LiHe₃⁸⁺ as a T: a lower bound from the local energy of a combination of Slater functions

An electron moves around these fixed nuclei, with positions (x, y, z) in bohr:
  1: charge 3 at (−0.094, 0, 0)
  2: charge 2 at (0.506, 0, 0)
  3: charge 2 at (−0.094, 0.6, 0)
  4: charge 2 at (−0.094, −0.6, 0)
E is the ground-state energy. In atomic units, without the constant repulsion between the nuclei, H = −∇²/2 + V, where V is the sum over the nuclei of −(charge)/(distance from the nucleus). Write Δ for ∇².
A variational calculation with many Gaussians gives E ≈ −14.39 (computed). The task is to prove a lower bound without a basis set.

Terms that are alike share a coefficient, and are written as sums:
  Σ is over all the nuclei
  Σ_A is over nucleus 1
  Σ_B is over nucleus 2
  Σ_C is over nuclei 3 and 4
  Σ_K is over the pair (1, 2), 0.60 apart
  Σ_L is over the pairs (1, 3) and (1, 4), 0.60 apart
  Σ_M is over the pairs (2, 3) and (2, 4), 0.85 apart
Inside a sum, a is the electron's distance from the first nucleus and b from the second. So |∇a| = 1 and Δa = 2/a, and c = ∇a·∇b is the cosine of the angle between the directions to the two nuclei. Also r² = x² + y² + z².

For a positive function P, which may have cusps but no kink across a surface, the local energy of φ = P is
  W = Hφ/φ = V − ΔP/(2P).
For any state ψ, integration by parts gives ⟨ψ|H − W|ψ⟩ = ∫|∇ψ − ψ∇φ/φ|²/2 ≥ 0, so E ≥ inf W (Barta's inequality). If P is a linear combination of fixed functions, W ≥ a given bound is one linear constraint on the coefficients for each point, so the best bound comes from linear programs, and needs no integrals. Only a few constraints are active. Adding a multiple of f to P changes W at the rate ((V − W)f − Δf/2)/P. The sum of these rates, weighted by the active constraints' Lagrange multipliers, is the rate at which the best bound starts to change, so it gives the coefficient's sign. The exception is an f that outgrows P far away, as a negative coefficient would then make P negative. Limits are for ε → 0⁺. Where W diverges, the constraint is that its leading coefficient is not negative, and the rates are those of that coefficient. The rates use the printed coefficients. Multipliers and optimized values are only computed. The multipliers add up to 1, apart from those where W diverges, and negligible ones are left out. “Proved” means that P > 0 and W ≥ the bound were verified for all configurations by interval arithmetic on boxes, with 1/r as a coordinate far away, and with each pole bounded through its coefficient. Proved bounds are rounded down, and the gaps and their percentages come from the bounds and E as printed.

Far away, W tends to −k²/2 if P falls off as exp(−kr), so the bound can only approach E if k ≤ √(−2E) ≈ 5.36. Start with equal orbitals on all the nuclei, P = Σ(exp(−4.8a)). At a nucleus, W has a pole with coefficient 4.8/P minus the charge. For one nucleus of each kind:
  nucleus 1: P ≈ 1.168, coefficient 1.110
  nucleus 2: P ≈ 1.090, coefficient 2.404
  nucleus 3: P ≈ 1.076, coefficient 2.461
No pole is negative, and E ≥ −19.9 is proved, which leaves a gap of 5.5 to the computed E. W is lowest at (0.14, 0.17, 0), 0.29 from nucleus 1, which is constraint (1).

Each new term comes from a scan of simple ones, with exponents and constants sized from the variational calculation. Every candidate in turn is added, with all the coefficients roughly optimized, and is set aside if that fails or makes them very large. One of the rest is picked by how close its bound comes to the computed E, with a penalty for a long formula. The other candidates shown are sampled afterwards, favouring those that gain, but leaving out any that beat it or nearly tie. Pairs of the candidates shown are tried too, though some may be skipped. A pair is kept only if it looks clearly better than those tried that include the term picked and have no tiny coefficient. The search also tries dropping a term that it added earlier. These tries are reported only when they are adopted.

Round 1. About 120 candidates are tried for a term βf, including these:
  f = Σ_K((a + b) exp(−2.4a − 2.4b)), Δf = Σ_K((2/a − 4.8(a + b)/a + 2/b − 4.8(a + b)/b − 9.6(1 + c) + 11.52(1 + c)(a + b)) exp(−2.4a − 2.4b)). It outgrows P far away, so β ≥ 0.
  f = exp(−6√(0.2 + r²)), Δf = (36r²/(0.2 + r²) + 6r²/((0.2 + r²)√(0.2 + r²)) − 18/√(0.2 + r²)) exp(−6√(0.2 + r²)).
  f = Σ_L(a exp(−4.8b)), Δf = Σ_L((2/a − 9.6a/b + 23.04a − 9.6c) exp(−4.8b)). It outgrows P far away, so β ≥ 0.
  f = Σ_K((a − b) exp(−4.8a)), Δf = Σ_K((2/a − 2/b − 19.2 + 9.6b/a + 23.04a − 23.04b + 9.6c) exp(−4.8a)).
With all the coefficients optimized again:
  f | rate at (1) | best β | bound
  Σ_K((a + b) exp(−2.4a − 2.4b)) | 1.1 | 1.0 | −19.6
  exp(−6√(0.2 + r²)) | 1.1 | 6.2 | −17.0
  Σ_L(a exp(−4.8b)) | −1.0 | no gain (meaning under about 1% of what is left to gain)
  Σ_K((a − b) exp(−4.8a)) | 2.8 | 0.42 | −19.0
Keep exp(−6√(0.2 + r²)), so that P = Σ(exp(−4.8a)) + β exp(−6√(0.2 + r²)).
With β = 6, E ≥ −17.1 is proved, which leaves a gap of 2.7.

Round 2. About 120 candidates are tried for a term γf, including these:
  f = Σ_M((a + b)² exp(−2.4a − 2.4b)), Δf = Σ_M((4(a + b)/a − 4.8(a + b)²/a + 4(a + b)/b − 4.8(a + b)²/b + 4(1 + c) − 19.2(1 + c)(a + b) + 11.52(1 + c)(a + b)²) exp(−2.4a − 2.4b)). It outgrows P far away, so γ ≥ 0.
  f = Σ_M(ab exp(−7.5a − 7.5b)), Δf = Σ_M((2a/b + 2b/a − 15a(2 + c) − 15b(2 + c) + 2c + 112.5ab(1 + c)) exp(−7.5a − 7.5b)).
  f = Σ_M(a² exp(−4.8b)), Δf = Σ_M((6 − 9.6a²/b + 23.04a² − 19.2ac) exp(−4.8b)). It outgrows P far away, so γ ≥ 0.
  f = Σ_M((b² − a²) exp(−6b)), Δf = Σ_M((12a²/b − 36b − 36a² + 24ac + 36b²) exp(−6b)).
  f = Σ_K((a − b) exp(−4.8a)).
  f = Σ_L((b − a) exp(−4.8b)), Δf = Σ_L((−2/a + 2/b − 19.2 + 9.6a/b − 23.04a + 23.04b + 9.6c) exp(−4.8b)).
With all the coefficients optimized again:
  f | best γ | bound
  Σ_M((a + b)² exp(−2.4a − 2.4b)) | no gain
  Σ_M(ab exp(−7.5a − 7.5b)) | 38 | −16.74
  Σ_M(a² exp(−4.8b)) | no gain
  Σ_M((b² − a²) exp(−6b)) | 0.58 | −16.25
  Σ_K((a − b) exp(−4.8a)) | −0.49 | −16.91
  Σ_L((b − a) exp(−4.8b)) | 0.94 | −16.28
Keep Σ_M((b² − a²) exp(−6b)), so that P = Σ(exp(−4.8a)) + β exp(−6√(0.2 + r²)) + γ Σ_M((b² − a²) exp(−6b)).
With γ = 0.58 and β = 5.9, E ≥ −16.28 is proved, which leaves a gap of 1.9.
At the optimum, the active constraints are:
  (1) (0.28, 0.3, 0), 0.38 from nucleus 2: multiplier 0.87
  (2) (−0.04, 0, 0), 0.054 from nucleus 1: multiplier 0.08
  (3) (−0.31, 0.75, 0), 0.26 from nucleus 3: multiplier 0.05

Round 3. About 120 candidates are tried for a term δf, including these:
  f = Σ_L(b exp(−4.8a)), Δf = Σ_L((2/b − 9.6b/a + 23.04b − 9.6c) exp(−4.8a)). It outgrows P far away, so δ ≥ 0.
  f = Σ_L(exp(−2.4a − 2.4b)), Δf = Σ_L((−4.8/a − 4.8/b + 11.52(1 + c)) exp(−2.4a − 2.4b)).
  f = Σ_M((a − b) exp(−4.8a)), Δf = Σ_M((2/a − 2/b − 19.2 + 9.6b/a + 23.04a − 23.04b + 9.6c) exp(−4.8a)).
  f = Σ_A(a exp(−6a)), Δf = Σ_A((2/a − 24 + 36a) exp(−6a)).
With all the coefficients optimized again:
  f | rates at (1), (2), (3) | weighted sum | best δ | bound
  Σ_L(b exp(−4.8a)) | −0.43, 18, −0.29 | 1.1 | 0.32 | −16.13
  Σ_L(exp(−2.4a − 2.4b)) | −0.0089, −2.3, 1.3 | −0.13 | no gain
  Σ_M((a − b) exp(−4.8a)) | 3.0, 0.86, 0.011 | 2.7 | 0.36 | −15.85
  Σ_A(a exp(−6a)) | 0.057, −5.4, −0.10 | −0.39 | −0.78 | −16.07
Keep Σ_M((a − b) exp(−4.8a)), so that P = Σ(exp(−4.8a)) + β exp(−6√(0.2 + r²)) + γ Σ_M((b² − a²) exp(−6b)) + δ Σ_M((a − b) exp(−4.8a)).
With δ = 0.3, γ = 0.56 and β = 5.8, E ≥ −15.88 is proved, which leaves a gap of 1.5.
At the optimum, the active constraints are:
  (1) (−0.38, 0.33, 0), 0.39 from nucleus 3: multiplier 0.96
  (2) (−0.34, 0.74, 0), 0.28 from nucleus 3: multiplier 0.03
  (3) (−0.04, 0, 0), 0.054 from nucleus 1: multiplier 0.01
  (4) (0.506 + ε, 0, 0), on nucleus 2: the coefficient of 1/ε in W, multiplier 0.0072

Round 4. So far k = 4.8. Try other values in P = Σ(exp(−ka)) + β exp(−6√(0.2 + r²)) + γ Σ_M((b² − a²) exp(−6b)) + δ Σ_M((a − b) exp(−ka)), optimizing the coefficients for each:
  k = 3.8: −19.62
  k = 4.2: −17.25
  k = 4.6: −15.86
  k = 4.8: −15.85
  k = 5: −16.27
  k = 5.3: −17.07
So k stays at 4.8.

Round 5. About 120 candidates are tried for a term ηf, including these:
  f = Σ_A(a² exp(−4.8a)), Δf = Σ_A((6 − 28.8a + 23.04a²) exp(−4.8a)). It outgrows P far away, so η ≥ 0.
  f = Σ_A(a exp(−6a)).
  f = Σ_C(a³ exp(−4.8a)), Δf = Σ_C((12a − 38.4a² + 23.04a³) exp(−4.8a)). It outgrows P far away, so η ≥ 0.
  f = Σ_L(exp(−2.4a − 2.4b)).
  f = Σ_B(a exp(−4.8a)), Δf = Σ_B((2/a − 19.2 + 23.04a) exp(−4.8a)). It outgrows P far away, so η ≥ 0.
With all the coefficients optimized again:
  f | rates at (1), (2), (3), (4) | weighted sum | best η | bound
  Σ_A(a² exp(−4.8a)) | 0.36, 0.28, −1.4, −0.075 | 0.34 | 0.15 | −15.82
  Σ_A(a exp(−6a)) | 0.35, −0.099, −5.5, −0.061 | 0.28 | 0.46 | −15.77
  Σ_C(a³ exp(−4.8a)) | −0.0068, −0.50, −0.83, −0.077 | −0.030 | no gain
  Σ_L(exp(−2.4a − 2.4b)) | 1.9, 1.2, −2.4, −0.23 | 1.8 | 0.47 | −15.60
  Σ_B(a exp(−4.8a)) | −0.078, −0.057, −1.4, −1.5 | −0.10 | no gain
Keep Σ_L(exp(−2.4a − 2.4b)), so that P = Σ(exp(−4.8a)) + β exp(−6√(0.2 + r²)) + γ Σ_M((b² − a²) exp(−6b)) + δ Σ_M((a − b) exp(−4.8a)) + η Σ_L(exp(−2.4a − 2.4b)).
With η = 0.5, δ = 0.35, γ = 0.5 and β = 4.6, E ≥ −15.63 is proved, which leaves a gap of 1.2.

In all, P = Σ(exp(−4.8a)) + 4.6 exp(−6√(0.2 + r²)) + 0.5 Σ_M((b² − a²) exp(−6b)) + 0.35 Σ_M((a − b) exp(−4.8a)) + 0.5 Σ_L(exp(−2.4a − 2.4b))
gives E ≥ −15.63. The gap is 8.6% of the binding energy, −E.